³⁴P in the d5/2–s1/2–d3/2 shell model with a Gaussian force, spin 0

³⁴P is modelled as seven protons and eleven neutrons outside an inert ¹⁶O core, in the finite basis of the orbits 0d5/2, 1s1/2 and 0d3/2 at ε = 0, 0.9 and 5.1 MeV. They interact only through the force v exp(−r₁₂²/(0.6 b)²), for oscillator orbitals of length b, with v = −72, −48, 0 and 0 MeV in triplet-even, singlet-even, triplet-odd and singlet-odd states. Bound E, the lowest of the 68 levels with spin I = 0.

Bounds are rounded outwards (lower ones down, upper ones up). Gaps come from the printed numbers, and each set of other percentages is rounded to sum to 100%, counting any unlisted rest.

Diagonal elements of the interaction V, in MeV:
d5/2–d5/2, J = 0…5: −1.64, −1.37, −0.44, −0.88, −0.22, −1.63
d5/2–s1/2, J = 2, 3: −0.57, −1.43 (T = 0) and −0.57, 0 (T = 1)
d5/2–d3/2, J = 1…4: −3.01, −1.36, −0.75, −1.63 (T = 0) and 0, −0.22, 0, −0.87 (T = 1)
s1/2–s1/2, J = 0, 1: −1.35, −2.02
s1/2–d3/2, J = 1, 2: −1.43, −0.86 (T = 0) and 0, −0.38 (T = 1)
d3/2–d3/2, J = 0…3: −1.09, −1.09, −0.25, −1.37
Between J = 0 pairs in d5/2, s1/2, d3/2, V ≈ [−1.64, −0.53, −1.34; −0.53, −1.35, −0.43; −1.34, −0.43, −1.09].

Average over all determinants of protons (d5/2)⁶ (s1/2)¹, neutrons (d5/2)⁶ (s1/2)² (d3/2)³. Pair counts times means of the unrounded V, isospin 0 then 1, are 21·(−1.3435) + 45·(−0.3852) for d5/2–d5/2, 9·(−1.0731) + 27·(−0.2385) for d5/2–s1/2, 9·(−1.4906) + 27·(−0.3722) for d5/2–d3/2, 1.5·(−2.0197) + 1.5·(−1.3465) for s1/2–s1/2, 1.5·(−1.0731) + 7.5·(−0.2385) for s1/2–d3/2 and 3·(−0.3938) for d3/2–d3/2. With Σε = 18, this centroid, taken without regard to spin, is −76.74.

H is the sum over 153 pairs of V + (ε₁ + ε₂)/17, whose lowest eigenvalues, with their (J, T), are at least −4.309 (1, 0), −2.819 (0, 1), −2.234 (3, 0), −2.055 (2, 0), −1.940 (1, 0), −1.635 (5, 0), −1.474 (1, 0), −1.363 (2, 1) and −1.335 (4, 0). So E ≥ 153·(−4.309) ≥ −659.28. By Yang's bound one pair state holds at most 18·8/(2·24) = 3 pairs, so filling the multiplets gives E ≥ 9·(−4.309) + 9·(−2.819) + 21·(−2.234) + 15·(−2.055) + 9·(−1.940) + 33·(−1.635) + 9·(−1.474) + 45·(−1.363) + 3·(−1.335) ≥ −291.92.

Minimizing ⟨H⟩ over two-body density matrices that obey necessary conditions gives a lower bound. Coupled to good angular momentum, the matrix has 63 entries, with ⟨I²⟩ = 0 and ⟨T²⟩ ≥ 6. D, Q and G require ⟨O†O⟩ ≥ 0 for O = aa, a†a† and a†a, and T1 and T2 require ⟨O†O + OO†⟩ ≥ 0 for a†a†a† and a†a†a, in blocks labelled by the rank and isospin of O. Where a row's optimum clearly violates a block not yet imposed, one is named. The last row gives up isospin averaging, to fix exactly Z = 7 valence protons.
conditions | blocks, largest size | E ≥ | gap | violated eigenvalue | time
D | 10, 5 | −332.59 | 5706% | G(2, 0): −8.1 | 30 ms
DQ | 20, 5 | −94.39 | 436% | G(1, 0): −0.85 | 40 ms
DG | 22, 8 | −84.94 | 227% | Q(2, 0): −0.15 | 90 ms
DQG | 32, 8 | −81.50 | 151% | T2(1/2, 1/2): −0.069 | 0.1 s
+T1 | 45, 22 | −81.20 | 144% | T2(1/2, 1/2): −0.051 | 0.2 s
+T2 | 60, 66 | −80.53 | 129% | – | 1 s
+sharp Z | 64, 130 | −78.02 | 74% | – | 20 s
From above, diagonalization (1,290 states, 2 s) gives −74.69. So −78.02 ≤ E ≤ −74.69 MeV, with the lower bound from the +sharp Z row, whose own certificate isn't printed. Gaps to that upper bound are shares of 4.52 MeV, the depth of V's lowest eigenvalue.

In the trial state, the DQG certificate's squares make up its gap of 6.81 MeV (G 55%, Q 39%, D 6%). Of its 12 G blocks, these matter most. Listed, from unrounded values, are the lowest eigenvalue at the DQ optimum, the MeV lost if the block is dropped, its squares' value in the trial state, and the main transitions in its leading square (where that is well determined).
block | eigenvalue | loss | value | transitions
(1, 0) | −0.85 | 3.4 | 1.30 | –
(2, 0) | −0.61 | 1.5 | 1.96 | 41% d3/2→s1/2, 29% d3/2→d5/2, 20% d3/2→d3/2
(3, 0) | −0.62 | 0.76 | 0.38 | 58% d3/2→d5/2, 35% d5/2→d5/2, 6% d3/2→d3/2
(1, 1) | −0.15 | 0.0068 | 0.08 | 89% d3/2→d5/2, 5% d5/2→d3/2

The orbits' occupations (uncertified), and the number of pairs in the fullest J = 0 isotriplet:
optimum | d5/2 | s1/2 | d3/2 | pairs
DQ | 9.97 | 3.34 | 4.69 | 7.23
DQG | 11.22 | 3.40 | 3.37 | 3.06
+T1 | 11.30 | 3.27 | 3.43 | 3.13
+T2 | 11.35 | 3.55 | 3.09 | 3.04
diagonalization | 11.23 | 2.67 | 4.10 | 2.97

The lowest level of each of these spins, with the same H, has these two lower bounds and upper bound:
I | DQG | +T2, proton number fixed exactly | E ≤
0 | −81.50 | −78.02 | −74.69
1 | −81.37 | −78.29 | −77.73
2 | −81.04 | −78.12 | −77.64
3 | −80.49 | −77.75 | −76.19
4 | −79.69 | −77.10 | −76.88
5 | −78.63 | −75.86 | −73.21
6 | −77.31 | −74.14 | −72.57
These figures can't order I = 0, 2 or 3 against I = 1. Above the I = 1 level, I = 4 lies at 0.63 to 1.41, I = 5 lies at 1.87 to 5.08 and I = 6 lies at 3.59 to 5.72 MeV.